Bounds on the magnetization of the Kondo lattice model on the sawtooth chain at n = 1

Spin-½ electrons move on an infinite one-dimensional lattice with sites A and B in each cell. Each site i also has a localized spin ½, labelled i′. Each cell's bonds, with the far end's cell offset in brackets, are of two types:
  α (base): A–A(1)
  β (teeth): A–B, B–A(1)
Coordination numbers are 4 for A, and 2 for B.

  H = −Σ_bonds t T_ij + Σ_sites J_K S_i·S_i′,

with T_ij = Σ_σ (c†_iσ c_jσ + h.c.), n_i = n_i↑ + n_i↓ and S_i the spin at i. Here t = 1 and J_K = 3. There is n = 1 electron per site. Let m be twice the total Sᶻ per site, and e(m) the lowest energy per site at that m. How large can m be in a ground state, with and without a field term −b m?

Bounds are rounded outwards (lower ones down, upper ones up), and the lines' intercepts down. Percentages come from the printed numbers, and the percentage of saturation is rounded up.

Lower bounds come from Anderson's argument. In a symmetry-averaged state equivalent terms have equal means, so one cell of H − μ Σ n_i − 2bSᶻ has the same mean as any cluster operator h with the same total coefficient for each type of term. That mean is at least the lowest level of h over all particle numbers. The coefficients are optimized on the sites A0 B0 A1, and then on A0 B0 A1 B1 A2, there with T_ij and S_i·S_j allowed on further pairs, in 5 s a point. Sites are named by position, so B1 is site B of cell 1. Upper bounds are from matrix-product states of bond dimension up to 56. The gap between the two is given relative to the energy 0.336 that the lowest trial state gains over uncorrelated sites, filled at random so as to minimize just the on-site terms. These have energy −2.250.

At m = 1/2, with sites numbered from 1 as listed, the coefficients on three sites, at μ = −0.114 and b = 0.622, round to
  h = −T_13 − 2(T_12 + T_23)/2 + 3(S_1·S_1′ + S_3·S_3′)/2 + 3 S_2·S_2′ + 0.114(n_1 + n_3)/2 + 0.114 n_2 − 1.244(Sᶻ_1 + Sᶻ_3)/2 − 1.244(Sᶻ_1′ + Sᶻ_3′)/2 − 1.244 Sᶻ_2 − 1.244 Sᶻ_2′.
With 0, 1, 2, … electrons the lowest levels are about −1.24, −3.89, −5.348, −5.348, −4.75, −3.10, −0.79. The proved minimum gives e ≥ [−5.3481 − 0.114 × 2 + 0.622]/2 ≥ −2.478.

At m = 5/3, the coefficients on three sites, at μ = −0.696 and b = 3.446, round to
  h = −T_13 − 2(T_12 + T_23)/2 + 3(S_1·S_1′ + S_3·S_3′)/2 + 3 S_2·S_2′ + 0.696(n_1 + n_3)/2 + 0.696 n_2 − 6.892(Sᶻ_1 + Sᶻ_3)/2 − 6.892(Sᶻ_1′ + Sᶻ_3′)/2 − 6.892 Sᶻ_2 − 6.892 Sᶻ_2′.
The levels are about −6.89, −10.31, −10.892, −10.892, −10.80, −8.11, −4.11. The proved minimum gives e ≥ [−10.8925 − 0.696 × 2 + 3.446 × 10/3]/2 ≥ −0.399.

The table's other lower bounds, including all those on 5 sites, come from separate certificates that are not shown. Unless stated otherwise, what follows uses the better lower bound in each row. Full polarization is m = 2. Each certificate holds at every m, as a line of slope b below e(m).
m | lower bound, 3 sites | lower bound, 5 sites | upper bound | gap | the better bound's line
0 | −2.783 | −2.597 | −2.586 | 3.3% | −2.597
1/2 | −2.478 | −2.282 | −2.185 | 29% | −2.69 + 0.815m
1 | −1.858 | −1.736 | −1.694 | 13% | −3.075 + 1.339m
4/3 | −1.402 | −1.193 | −1.090 | 31% | −4.028 + 2.126m
3/2 | −0.974 | −0.821 | −0.738 | 25% | −4.316 + 2.33m
5/3 | −0.399 | −0.391 | −0.311 | 24% | −6.095 + 3.422m
The fully polarized state is a single product state, with e(2) = 0.75 exactly.

Without a field, no line may lie above a trial energy at the ground state's m. Here the state with m = 0 reaches −2.586, so m ≤ (−2.586 + 2.690)/0.815 ≤ 0.13. That is 7% of saturation at most. By convexity and spin reversal e(0) is the minimum, so full polarization costs at least 0.750 + 2.586 = 3.336 and at most 0.750 + 2.597 = 3.347 per site. To beat the state with m = 5/3, saturation needs b ≥ (0.750 + 0.311)/(1/3) ≥ 3.183.

In a field, m minimizes e − bm. A line a + sm and a trial value Φ of e − bm then require a + (s − b)m ≤ Φ.
  At b = 0.7 the state with m = 0 reaches −2.586, so m ≤ (−2.586 + 3.075)/(1.339 − 0.7) ≤ 0.77.
  At b = 1.4 the state with m = 1 reaches −3.094, so m ≥ (−3.094 + 2.690)/(0.815 − 1.4) ≥ 0.69 and m ≤ (−3.094 + 4.028)/(2.126 − 1.4) ≤ 1.29.
  At b = 2.1 the state with m = 4/3 reaches −3.890, so m ≥ (−3.890 + 3.075)/(1.339 − 2.1) ≥ 1.07 and m ≤ (−3.890 + 6.095)/(3.422 − 2.1) ≤ 1.67.
  At b = 2.7 the state with m = 5/3 reaches −4.811, so m ≥ (−4.811 + 4.028)/(2.126 − 2.7) ≥ 1.36 and m ≤ (−4.811 + 6.095)/(3.422 − 2.7) ≤ 1.78.

Convexity also brackets the field that holds a given m between chords:
  m = 1/2: b ≥ (−2.282 + 2.586)/0.5 ≥ 0.60 and b ≤ (−1.694 + 2.282)/0.5 ≤ 1.18
  m = 1: b ≥ (−1.736 + 2.185)/0.5 ≥ 0.89 and b ≤ (−1.090 + 1.736)/(1/3) ≤ 1.94
  m = 4/3: b ≥ (−1.193 + 1.694)/(1/3) ≥ 1.50 and b ≤ (−0.311 + 1.193)/(1/3) ≤ 2.65
  m = 3/2: b ≥ (−0.821 + 1.694)/0.5 ≥ 1.74 and b ≤ (−0.311 + 0.821)/(1/6) ≤ 3.06
  m = 5/3: b ≥ (−0.391 + 1.090)/(1/3) ≥ 2.09 and b ≤ (0.750 + 0.391)/(1/3) ≤ 3.43